A semiclassical series with a proved remainder for a deep well on the line

(a) A particle on the line has H = −d²/dx² + V with V = g²F² and F = 2e^x − 1 − e^(−x) (ħ²/2m = 1). E₀ is its lowest energy. Enclose E₀ for every g > 0.
(b) As in (a), with F = 3e^x − 2 − e^(−x).

Bounds are rounded outwards (lower ones down, upper ones up). Percentage gaps come from the rounded numbers as printed.

(a) Put y = e^(−x) > 0, so that y′ = −y.

If exp(−∫W) decays, E₀ lies between the extremes of the local energy U = V + W′ − W². With W = gF + W₁, U = g(F′ − 2FW₁) + A, where A = W₁′ − W₁². F grows while the corrections stay bounded, so the decay is assured.

Here F′ = y + 2/y, which is 3 where F = 0. W₁ = −(y − 2)/(2(y + 2)) makes the bracket equal to that everywhere, and A = −(y² − 12y + 4)/(4(y + 2)²). Now
  (y + 2)²(4A + 1) = 16y ≥ 0
  (y + 2)²(1 − 4A) = 2y² − 8y + 8 = 2(y − 2)² ≥ 0
so 3g − 1/4 ≤ E₀ ≤ 3g + 1/4.

Next add W₂/g, with W₂ = (A − 7/36)/(2F) = 2y(y − 4)/(9(y + 2)³). Then U = 3g + 7/36 + B/g − W₂²/g², where B = W₂′ − 2W₁W₂ = 4y(y − 1)(y − 8)/(9(y + 2)⁴). Now
  (y + 2)⁴((9/4)B + 1/16) = y⁴/16 + 3y³/2 − 15y²/2 + 10y + 1 = y(y − 5/2)²(y/16 + 29/16) + (75/64)(y − 17/30)² + 479/768 ≥ 0
  (y + 2)⁴(1/16 − (9/4)B) = y⁴/16 − y³/2 + 21y²/2 − 6y + 1 = (1/16)y²(y − 4)² + 9(y − 1/3)² + y²/2 ≥ 0
  (y + 2)⁶(1/1000 − W₂²) = y⁶/1000 + 3y⁵/250 + 43y⁴/4050 + 1124y³/2025 − 1114y²/2025 + 24y/125 + 8/125 = (y − 2/3)²(y⁴/1000 + y³/75 + 283y²/10125 + 17812y/30375 + 18/125) + 2288y²/30375 + 33728y/273375 ≥ 0
so 3g + 7/36 − 1/(36g) − 1/(1000g²) ≤ E₀ ≤ 3g + 7/36 + 1/(36g).

The earlier formula gives the better upper bound at g = 1/4. At three couplings, the best bounds on E₀ and their gap as a share of the energy itself are
g | lower | upper | numerical (uncertified) | gap
1/4 | 0.817 | 1.000 | 0.929 | 20%
1 | 3.165 | 3.223 | 3.192 | 1.8%
4 | 12.1874 | 12.2014 | 12.1942 | 0.11%

(b) Here F′ = y + 3/y, which is 4 where F = 0. W₁ = −(y − 3)/(2(y + 3)) makes the bracket equal to that everywhere, and A = −(y² − 18y + 9)/(4(y + 3)²). Now
  (y + 3)²(4A + 1) = 24y ≥ 0
  (y + 3)²(1 − 4A) = 2y² − 12y + 18 = 2(y − 3)² ≥ 0
so 4g − 1/4 ≤ E₀ ≤ 4g + 1/4.

Next add W₂/g, with W₂ = (A − 1/8)/(2F) = 3y(y − 9)/(16(y + 3)³). Then U = 4g + 1/8 + B/g − W₂²/g², where B = W₂′ − 2W₁W₂ = 3y(y² − 18y + 27)/(8(y + 3)⁴). Now
  (y + 3)⁴((8/3)B + 1/20) = y⁴/20 + 8y³/5 − 153y²/10 + 162y/5 + 81/20 = y(y − 25/6)²(y/20 + 121/60) + (51/80)(y − 5/2)² + 311y/540 + 21/320 ≥ 0
  (y + 3)⁴(1/16 − (8/3)B) = y⁴/16 − y³/4 + 171y²/8 − 81y/4 + 81/16 = (1/16)y²(y − 2)² + (81/4)(y − 1/2)² + 7y²/8 ≥ 0
  (y + 3)⁶(1/1000 − W₂²) = y⁶/1000 + 9y⁵/500 + 639y⁴/6400 + 3753y³/3200 − 10449y²/6400 + 729y/500 + 729/1000 = (y − 3/2)²(y⁴/1000 + 21y³/1000 + 5139y²/32000 + 27y/25 + 81/250) + 135y³/256 + 118017y²/128000 ≥ 0
so 4g + 1/8 − 3/(160g) − 1/(1000g²) ≤ E₀ ≤ 4g + 1/8 + 3/(128g).

At three couplings, the last bounds on E₀ and their gap as a share of the energy itself are
g | lower | upper | numerical (uncertified) | gap
1/4 | 1.034 | 1.219 | 1.146 | 16%
1 | 4.105 | 4.149 | 4.136 | 1.1%
4 | 16.1202 | 16.1309 | 16.1284 | 0.066%